Gap of a frustration-free condensate with 6 modes

N bosons with annihilators a, b, c, d, e, f have the Hamiltonian H/N, where H = 2B₁†B₁ + B₂†B₂ + B₃†B₃ + B₄†B₄ + B₅†B₅ + 2B₆†B₆ and
B₁ = 2ac − b²
B₂ = 4ad − bc
B₃ = 4af − be
B₄ = 2bd − c²
B₅ = 2bf − ce
B₆ = cf − de
Bound the least nonzero level Δ as N → ∞.

All bounds are rounded outwards (lower ones down, upper ones up). The percentage width comes from the printed bounds.

H is a sum of positive terms hᵢⱼ, one for each pair of particles. On monomials in the creation operators it acts by differentiation, and is an integer matrix. It conserves n(b) + 2n(c) + 3n(d) − n(e) and n(b) + 2n(c) + 3n(d) + n(f). Two particles: H = [[8,−8], [−4,4]] on ac,b²; H = [[16,−4], [−4,1]] on ad,bc; H = [[16,−4], [−4,1]] on af,be; H = [[4,−4], [−2,2]] on bd,c²; H = [[4,−2], [−2,1]] on bf,ce; H = [[2,−2], [−2,2]] on cf,de; and H = 0 on any other pair. So a pair term has norm 17.

Upper bounds. A condensate φ on which every B vanishes has zero energy. Move one boson to an eigenvector of the weighted sum of ∇B∇Bᵀ/|φ|². That state is an eigenstate of H/N up to an error of order 1/√N, so each nonzero eigenvalue x is at least Δ. A search for condensates with low x gave these examples. By amplitudes a:b:c:d:e:f,
0:0:0:1:0:0 has [[16,0,0,0,0,0], [0,4,0,0,0,0], [0,0,0,0,0,0], [0,0,0,0,0,0], [0,0,0,0,2,0], [0,0,0,0,0,0]], x³(x − 2)(x − 4)(x − 16) = 0, so Δ ≤ 2.
0:0:0:0:1:0 has [[0,0,0,0,0,0], [0,1,0,0,0,0], [0,0,1,0,0,0], [0,0,0,2,0,0], [0,0,0,0,0,0], [0,0,0,0,0,0]], x³(x − 1)²(x − 2) = 0, so Δ ≤ 1.
0:0:0:0:0:1 has [[16,0,0,0,0,0], [0,4,0,0,0,0], [0,0,2,0,0,0], [0,0,0,0,0,0], [0,0,0,0,0,0], [0,0,0,0,0,0]], x³(x − 2)(x − 4)(x − 16) = 0, so Δ ≤ 2.
1:0:0:0:12:0 has [[0,0,0,0,0,0], [0,144,0,0,0,−48], [0,0,152,0,0,0], [0,0,0,304,0,0], [0,0,0,0,0,0], [0,−48,0,0,0,16]]/145, x³(145x − 152)(29x − 32)(145x − 304) = 0, so Δ ≤ 152/145.
0:0:0:0:6:1 has [[16,−24,0,0,0,0], [−24,40,−12,0,0,0], [0,−12,38,−12,0,0], [0,0,−12,72,0,0], [0,0,0,0,0,0], [0,0,0,0,0,0]]/37, x³(50653x³ − 227254x² + 320864x − 139520) = 0, so Δ ≤ 0.8471.
1:2:2:1:12:6 has [[312,−164,4,8,−24,48], [−164,164,−82,0,0,0], [4,−82,122,−84,6,−12], [8,0,−84,160,12,−24], [−24,0,6,12,5,−10], [48,0,−12,−24,−10,20]]/95, x³(171475x³ − 1413315x² + 3407346x − 2373572) = 0, so Δ ≤ 1.233.

Lower bounds. H² sums products of pair terms that coincide (≥ 0), share one particle (T) or are disjoint (R ≥ 0). If T + tR ≥ κH for n particles and some fixed t, averaging over the n-subsets of N particles gives T + tR(n − 3)/(N − 3) ≥ κH(N − 2)/(n − 2). For large N the left side is at most H², so Δ ≥ κ/(n − 2). For n = 3, κ is the least generalized eigenvalue away from the zero mode. On the worst classes of connected states on which H acts, leaving out repeated spectra:
abd,ac²,b²c: H = [[20,−4,−8], [−2,18,−8], [−4,−8,6]], T = [[144,−64,−40], [−32,192,−80], [−20,−80,50]], 11κ² − 193κ + 800 = 0, κ = 6.715
abf,ace,b²e: H = [[20,−2,−8], [−2,9,−8], [−4,−4,6]], T = [[144,−16,−56], [−16,16,−8], [−28,−4,18]], 11κ² − 97κ + 128 = 0, κ = (97 − √3777)/22
acd,b²d,bc²: H = [[24,−8,−8], [−4,12,−4], [−4,−4,4]], T = [[272,−160,−56], [−80,96,−8], [−28,−8,18]], 4κ² − 67κ + 208 = 0, κ = (67 − 3√129)/8
acf,ade,b²f,bce: H = [[26,−2,−8,−4], [−2,18,0,−4], [−4,0,12,−2], [−4,−4,−4,3]], T = [[352,−64,−192,−24], [−64,64,32,−8], [−96,16,96,−4], [−24,−8,−8,10]], 39κ³ − 846κ² + 4296κ − 6272 = 0, κ = 2.843
ad²,bcd,c³: H = [[32,−4,0], [−8,5,−12], [0,−2,6]], T = [[512,−80,48], [−160,40,−60], [16,−10,24]], κ² − 20κ + 60 = 0, κ = 10 − 2√10
adf,bcf,bde,c²e: H = [[32,−4,−4,0], [−4,7,−2,−4], [−4,−2,7,−4], [0,−2,−2,4]], T = [[512,−80,−80,32], [−80,32,4,−16], [−80,4,28,−12], [16,−8,−6,10]], 18κ³ − 385κ² + 1608κ − 1840 = 0, κ = 2.076
aef,be²: H = [[16,−8], [−4,2]], T = [[16,−8], [−4,2]], κ = 1
af²,bef,ce²: H = [[32,−4,0], [−8,5,−4], [0,−2,2]], T = [[512,−80,16], [−160,28,−8], [16,−4,2]], κ² − 17κ + 12 = 0, κ = (17 − √241)/2
bd²,c²d: H = [[8,−4], [−4,2]], T = [[32,−16], [−16,8]], κ = 4
bdf,c²f,cde: H = [[8,−4,−2], [−2,6,−2], [−2,−4,3]], T = [[32,−24,−4], [−12,24,−6], [−4,−12,8]], 5κ² − 36κ + 60 = 0, κ = (18 − 2√6)/5
bf²,cef,de²: H = [[8,−2,0], [−4,3,−4], [0,−2,4]], T = [[32,−12,8], [−24,12,−12], [8,−6,8]], κ² − 6κ + 6 = 0, κ = 3 − √3
cdf,d²e: H = [[2,−4], [−2,4]], T = [[4,−8], [−4,8]], κ = 2
So Δ ≥ 0.737.
For n = 4, t = 1, κ is the least generalized eigenvalue away from the zero mode. On the worst classes of connected states on which H acts, leaving out repeated spectra:
a²f²,abef,ace²,b²e²: H = [[64,−4,0,0], [−16,21,−4,−16], [0,−2,10,−8], [0,−4,−4,8]], T + R = [[3072,−272,16,64], [−1088,268,−40,−160], [32,−20,34,−16], [64,−40,−8,44]], (6κ − 19)(κ² − 57κ + 412) = 0, κ = 19/6
ae²f,be³: H = [[16,−12], [−4,3]], T + R = [[32,−24], [−8,6]], κ = 2
aef²,be²f,ce³: H = [[32,−8,0], [−8,6,−6], [0,−2,3]], T + R = [[544,−168,48], [−168,58,−24], [16,−8,6]], κ² − 19κ + 26 = 0, κ = (19 − √257)/2
af³,bef²,ce²f,de³: H = [[48,−4,0,0], [−12,9,−4,0], [0,−4,4,−6], [0,0,−2,6]], T + R = [[1536,−160,16,0], [−480,88,−32,24], [48,−32,26,−36], [0,8,−12,24]], κ³ − 41κ² + 296κ − 480 = 0, κ = 2.332
bf³,cef²,de²f: H = [[12,−2,0], [−6,5,−4], [0,−4,4]], T + R = [[96,−24,8], [−72,32,−20], [24,−20,16]], κ² − 12κ + 28 = 0, κ = 6 − 2√2
So Δ ≥ 0.742.

Lower bounds on Δ as n grows. Knabe's version uses only the n-particle gap ε and the pair term's norm, and the other columns are κ/(n − 2):
n | largest matrix | gap ε of H ≥ | Knabe (ε − 17)/(n − 2) | t = 0 | t = 1 | t = 100 | seconds
3 | 4 | 5.438 | none | 0.737 | 0.737 | 0.737 | 0.1
4 | 6 | 6.706 | none | 0.742 | 0.742 | 0.742 | 0.2
5 | 9 | 7.562 | none | 0.746 | 0.746 | 0.746 | 0.3
7 | 18 | 9.278 | none | 0.753 | 0.753 | 0.753 | 0.8
10 | 40 | 11.86 | none | 0.763 | 0.763 | 0.763 | 2

So 0.763 ≤ Δ ≤ 0.8471, a width of 9.9% of the upper bound. A worst state (uncertified) at n = 10, t = 100 has mean composition 2:1:7:≈0:86:4%, against 0:0:0:0:97:3% for the best condensate above.